Two-sided bounds for a Dirac particle in a Woods–Saxon well

In the continuum in three dimensions (ħ = c = 1, unit mass), the radial Dirac equations are G′ + κG/r = (1 + E − V)F and F′ − κF/r = (1 − E + V)G, with V = −1.2/(1 + e^(r − 3)). Bound the lowest level above −1 for κ = −1 (1s1/2), κ = −2 (2p3/2) and κ = 1 (2p1/2). Errors are relative to the binding energy 1 − E.

Bounds are rounded outwards (lower ones down, upper ones up). Errors come from the printed numbers.

Eliminating F shows that Q = ∫[(G′ + κG/r)²/(1 + E − V) + (1 − E + V)G²] dr vanishes on an eigenfunction. Its denominator is positive for E > −1, as V ≤ 0. Completing the square with any guess y(r) for −F/G gives Q ≥ ∫(1 + y²)(L − E)G² dr, where L = V + (1 − y² + y′ − 2κy/r)/(1 + y²). So E ≥ inf L. Since Q falls as E rises, any G with Q < 0 at a trial energy under 1 puts a level below it (Talman's minimax). Averages are taken in G². From a simple start, and with coefficients from convex optimization, each step adds the term that does best and can be rounded and proved in interval arithmetic, with near ties going to the shorter formula. A few of the others, picked by rank, are compared with it, using unrounded and uncertified optima. The tables give L at a few radii, the lower bound's error, and the time to round and prove it. Errors are measured from the middle of a validated node count's interval.

Take κ = −1 (1s1/2).
1. With y = 0.3, L = V + (0.91 + 0.6/r)/1.09 ≥ 0.215, tightest at r ≈ 1.7.
2. Adding r/(25 + r²) removes 71% of the error. That gain would be 92% as large with r/√(25 + r²) and 30% with 1/(0.5 + r). The constant drops out. With y = 4.6r/(25 + r²), y′ + 2y/r = 4.6(75 + r²)/(25 + r²)² and L ≥ 0.332, tightest at r ≈ 2.0.
3. Adding r/(4 + r²) removes 38% of the error. That gain would be 86% as large with r/√(25 + r²) and 4.8% with r/√(0.01 + r²). With y = 6r/(25 + r²) − 0.3r/(4 + r²), y′ + 2y/r = 6(75 + r²)/(25 + r²)² − 0.3(12 + r²)/(4 + r²)² and L ≥ 0.35, tightest at r ≈ 0 and 2.3.
4. Adding r e^(−0.2r) removes 65% of the error. That gain would be 98% as large with r/√(1 + r²) and 62% with e^(−0.5r). With y = −12r/(25 + r²) − 1.6r/(4 + r²) + 1.171r e^(−0.2r), y′ + 2y/r = −12(75 + r²)/(25 + r²)² − 1.6(12 + r²)/(4 + r²)² + 0.2342(15 − r)e^(−0.2r) and L ≥ 0.369, tightest at r ≈ 1.1 and 2.5.
A node count gives 0.379354 < E < 0.379355.
step | L(0.4) | L(1.1) | L(1.8) | L(2.9) | L(4) | error | time
1 | 1.094 | 0.291 | 0.218 | 0.395 | 0.650 | 26% | 20 ms
2 | 0.416 | 0.376 | 0.335 | 0.391 | 0.549 | 7.6% | 50 ms
3 | 0.374 | 0.389 | 0.363 | 0.372 | 0.483 | 4.7% | 0.1 s
4 | 0.470 | 0.369 | 0.374 | 0.375 | 0.417 | 1.7% | 0.2 s
G = r e^(−0.74r) has ⟨V⟩ ≈ −0.83438 and ⟨0.74²/(1.414 − V)⟩ ≈ 0.24748, whose sum is below −0.586, so E ≤ 0.414 (5.6%). G = r e^(−1.4√(r² + 9)) has ⟨V⟩ ≈ −0.8756628 and ⟨(1.4r/√(9 + r²))²/(1.37963 − V)⟩ ≈ 0.2552852, whose sum is below −0.62037, so E ≤ 0.37963 (0.044%). The Schrödinger equation gives about 0.3898, rest mass included, which these bounds exclude even without the node count.

Take κ = −2 (2p3/2).
1. With y = 0.4, L = V + (0.84 + 1.6/r)/1.16 ≥ 0.521, tightest at r ≈ 2.3.
2. Adding r/(25 + r²) removes 63% of the error. That gain would be 88% as large with r e^(−0.1r). The constant drops out. With y = 5r/(25 + r²), y′ + 4y/r = 5(125 + 3r²)/(25 + r²)² and L ≥ 0.611, tightest at r ≈ 2.6.
3. Adding r/(4 + r²) removes 40% of the error. That gain would be 92% as large with r/√(4 + r²). With y = 6r/(25 + r²) − 0.33r/(4 + r²), y′ + 4y/r = 6(125 + 3r²)/(25 + r²)² − 0.33(20 + 3r²)/(4 + r²)² and L ≥ 0.632, tightest at r ≈ 2.7.
A node count gives 0.663791 < E < 0.663792.
step | L(0.9) | L(1.7) | L(2.5) | L(3.6) | L(5) | error | time
1 | 1.188 | 0.592 | 0.529 | 0.682 | 0.857 | 42% | 20 ms
2 | 0.800 | 0.673 | 0.612 | 0.672 | 0.777 | 16% | 70 ms
3 | 0.699 | 0.677 | 0.634 | 0.668 | 0.743 | 9.5% | 0.1 s
G = r² e^(−0.92r) has ⟨V⟩ ≈ −0.68089 and ⟨0.92²/(1.683 − V)⟩ ≈ 0.36366, whose sum is below −0.317, so E ≤ 0.683 (5.7%). G = r² e^(−1.34√(r² + 6.25)) has ⟨V⟩ ≈ −0.7162190 and ⟨(1.34r/√(6.25 + r²))²/(1.66442 − V)⟩ ≈ 0.3806323, whose sum is below −0.33558, so E ≤ 0.66442 (0.19%).

Take κ = 1 (2p1/2).
1. With y = −1.13/r + 0.3, y′ − 2y/r = 3.39/r² − 0.6/r and L ≥ 0.493, tightest at r ≈ 2.2.
2. Adding r e^(−r) removes 83% of the error. That gain would be 99% as large with e^(−0.5r). With y = −1.09/r + 0.5 − 0.878r e^(−r), y′ − 2y/r = 3.27/r² − 1/r + 0.878(1 + r)e^(−r) and L ≥ 0.596, tightest at r ≈ 1.5 and 2.5.
A node count gives 0.616401 < E < 0.616402.
step | L(0.6) | L(1.4) | L(2.3) | L(3.4) | L(5) | error | time
1 | 0.870 | 0.627 | 0.494 | 0.633 | 0.862 | 32% | 0.1 s
2 | 0.747 | 0.597 | 0.597 | 0.623 | 0.705 | 5.3% | 0.2 s
G = r² e^(−0.92r) has ⟨V⟩ ≈ −0.68089 and ⟨(3/r − 0.92)²/(1.638 − V)⟩ ≈ 0.31880, whose sum is below −0.362, so E ≤ 0.638 (5.6%). G = r² e^(−1.34√(r² + 6.25)) has ⟨V⟩ ≈ −0.7162190 and ⟨(3/r − 1.34r/√(6.25 + r²))²/(1.61714 − V)⟩ ≈ 0.3333576, whose sum is below −0.38286, so E ≤ 0.61714 (0.19%).

Without the node counts, the best bounds above put E(−2) − E(−1) between 0.252 and 0.296, and E(1) − E(−2) between −0.069 and −0.014, which fixes the sign of this spin–orbit splitting.